Bounds on ground-state correlations in the Emery model on the CuO chain

Spin-½ holes move on an infinite one-dimensional lattice with sites A and B in each cell. A is copper, and the rest oxygen. Each cell's bonds, with the far end's cell offset in brackets, are A–B, B–A(1). Each site has two bonds.

  H = Σ_bonds [−t T_ij + V n_i n_j] + Σ_sites [U d_i + ε n_i],

with T_ij = Σ_σ (c†_iσ c_jσ + h.c.), n_i = n_i↑ + n_i↓ and d_i = n_i↑ n_i↓. Here t = 1 and V = 0.5; U = 8, ε = 0 on A; U = 0, ε = 1 on B. There are n = 1/2 holes per site, or 1 per cell, and e is the ground-state energy per site. What can be proved about ⟨n(B0)⟩ and ⟨d(A0)⟩ and about other local means, in any ground state averaged over the translations and point symmetries of H? Sites are named by position, so B1 is site B of cell 1.

Bounds and proved ranges are rounded outwards (lower ends down, upper ends up). Percentages and ratios come from the printed numbers.

Averaging also over spin rotations changes none of the means bounded here. The state's expectation values (moments) have the given density, and obey four more kinds of constraint. Minimizing and maximizing a mean over all symmetric moments that do so is a semidefinite program, whose dual certifies the range.

Positivity: ⟨O†O⟩ ≥ 0 for every O on one bond, and for all linear combinations of the following. Operators are taken from windows: those of radius 0 to 5, counted in bonds, around the site B0 hold 1, 3, 5, 7, 9 and 11 sites. The largest supplies c_i; b_i. That of radius 2 supplies S_i; {n_i, n_i²}; c_i c_i; c†_i c_j; c_i c_j; ñ_i c_j; S_i c_j; c†_i c_j c_j; S_i S_j; c†_i c_j c_k; S_i c_l. Here a pair i, j is a bond; a triple i, j, k is any three connected sites; l is two bonds from i; ñ_i = n_i − 1; b_iσ = (2n_i,−σ − 1)c_iσ; S is the spin. Adjoints and all spin components are included. Positivity is also imposed for all O on the sites A0 B0 A1 and B0 A1 B1. These involve 635 moments and give e ≥ −0.5300.

Energy: a ground state lies below every trial state. Uncorrelated sites, filled at random so as to minimize just the on-site terms, have energy 0. A Hartree–Fock state in a doubled cell (local spins up to 0.32, hardly any net spin) gives e ≤ −0.4720. Matrix-product states of bond dimension 16 and 40 give e ≤ −0.5086 and −0.5093. So the moments' energy is held below −0.5093.

Stationarity: ⟨[H, O]⟩ = 0 for every number-conserving O. A search among O of low degree gave 17 independent equations with no new moments, raising the bound to −0.5293. An example follows. We write X_ij = Σ_σ (c†_iσ c_jσ + h.c.) n_i,−σ.
O = Σ_σ c†_iσ c_jσ − h.c., with i = B1, j = A1, gives after merging equivalent terms
  −2⟨n(A1)⟩ + 2⟨n(B1)⟩ + ⟨T(A1,B1)⟩ − 7.5⟨X(A1,B1)⟩ − 0.5⟨X(B1,A1)⟩ − ⟨T(A1,A2)⟩ + ⟨T(B0,B1)⟩ + 0.5⟨n(A1) T(B1,A2)⟩ − 0.5⟨n(B0) T(A1,B1)⟩ = 0.
From the best trial state's unrounded means these terms are about −1.23, 0.77, 0.78, −0.40, −0.09, −0.39, 0.45, 0.20 and −0.09, which cancel to two decimals. Without stationarity, the moments found at the lowest and highest ⟨n(B0)⟩ make it −0.51 and 0.58.

Stability: the state is a ground state of H − μN for some chemical potential μ, so ⟨O†[H − μN, O]⟩ ≥ 0. This is imposed for linear combinations of one-site operators from the window of radius 2. Since μ is unknown, they have to conserve N. For Hermitian O it is the sum rule ⟨[O, [H, O]]⟩ ≥ 0:
  O = d(B0) gives 2⟨X(B0,A0)⟩ ≥ 0;
  O = n(B0) gives 2⟨T(A0,B0)⟩ ≥ 0.

The table has the proved ranges as constraints are added, and then as some are weakened again.
constraints | ⟨n(B0)⟩ | ⟨d(A0)⟩ | seconds
single bonds and energy | 0.082 to 0.739 | 0.0000 to 0.0612 | <0.1
positivity and energy | 0.273 to 0.513 | 0.0000 to 0.0192 | 3
+ stationarity | 0.352 to 0.444 | 0.0037 to 0.0105 | 3
+ stability | 0.352 to 0.444 | 0.0037 to 0.0105 | 4
all four, with the mean-field ceiling −0.4720 | 0.306 to 0.490 | 0.0019 to 0.0179 | 4
no energy ceiling | 0.150 to 0.889 | 0.0000 to 0.3151 | 3
no energy ceiling and no stability | 0.040 to 0.891 | 0.0000 to 0.4580 | 3
For ⟨n(B0)⟩, stationarity narrows the range by 62%. With no ceiling it is 8.0 times as wide, and there stability cuts 13% of the range. For ⟨d(A0)⟩, stationarity narrows the range by 65%. With no ceiling it is 46 times as wide, and there stability cuts 31% of the range.

With all constraints, and P_ij = c†_i↑ c†_i↓ c_j↓ c_j↑ + h.c., the proved ranges are these, beside uncertified values.
mean | bonds apart | proved range | best trial state | mean field
⟨n(B0)⟩ | 0 | 0.352 to 0.444 | 0.384 | 0.344
⟨n(A0)⟩ | 0 | 0.556 to 0.648 | 0.616 | 0.656
⟨d(A0)⟩ | 0 | 0.0037 to 0.0105 | 0.0054 | 0.0063
⟨d(B0)⟩ | 0 | 0.030 to 0.065 | 0.047 | 0.030
⟨T(A0,B0)⟩ | 1 | 0.753 to 0.834 | 0.780 | 0.726
⟨T(A0,A1)⟩ | 2 | 0.323 to 0.543 | 0.389 | 0.222
⟨T(B0,B1)⟩ | 2 | 0.368 to 0.596 | 0.452 | 0.375
⟨S(A0)·S(B0)⟩ | 1 | −0.084 to −0.042 | −0.063 | −0.038
⟨S(B0)·S(B1)⟩ | 2 | −0.062 to −0.001 | −0.020 | −0.010
⟨S(A0)·S(A1)⟩ | 2 | −0.276 to −0.063 | −0.156 | −0.106
⟨n(A0) n(B0)⟩ | 1 | 0.099 to 0.140 | 0.114 | 0.114
⟨n(B0) n(B1)⟩ | 2 | 0.045 to 0.220 | 0.111 | 0.089
⟨n(A0) n(A1)⟩ | 2 | 0.286 to 0.433 | 0.382 | 0.425
⟨n(A0) n(B1)⟩ | 3 | 0.138 to 0.347 | 0.234 | 0.225
⟨P(A0,B0)⟩ | 1 | 0.015 to 0.038 | 0.024 | 0.020
⟨P(B0,B1)⟩ | 2 | −0.031 to 0.077 | 0.015 | 0.006

The sign of the spin correlation is antiferromagnetic for ⟨S(A0)·S(B0)⟩, ⟨S(B0)·S(B1)⟩ and ⟨S(A0)·S(A1)⟩. The ranges prove, for instance, ⟨n(A0)⟩ > ⟨n(B0)⟩, ⟨d(B0)⟩ > ⟨d(A0)⟩, ⟨S(B0)·S(B1)⟩ > ⟨S(A0)·S(A1)⟩ and ⟨n(A0) n(A1)⟩ > ⟨n(B0) n(B1)⟩. They exclude the mean-field value of ⟨n(B0)⟩, ⟨n(A0)⟩, ⟨T(A0,B0)⟩, ⟨T(A0,A1)⟩ and ⟨S(A0)·S(B0)⟩. The energy itself is known to 3.9% of the 0.5093 gained over the uncorrelated sites: −0.5293 ≤ e ≤ −0.5093.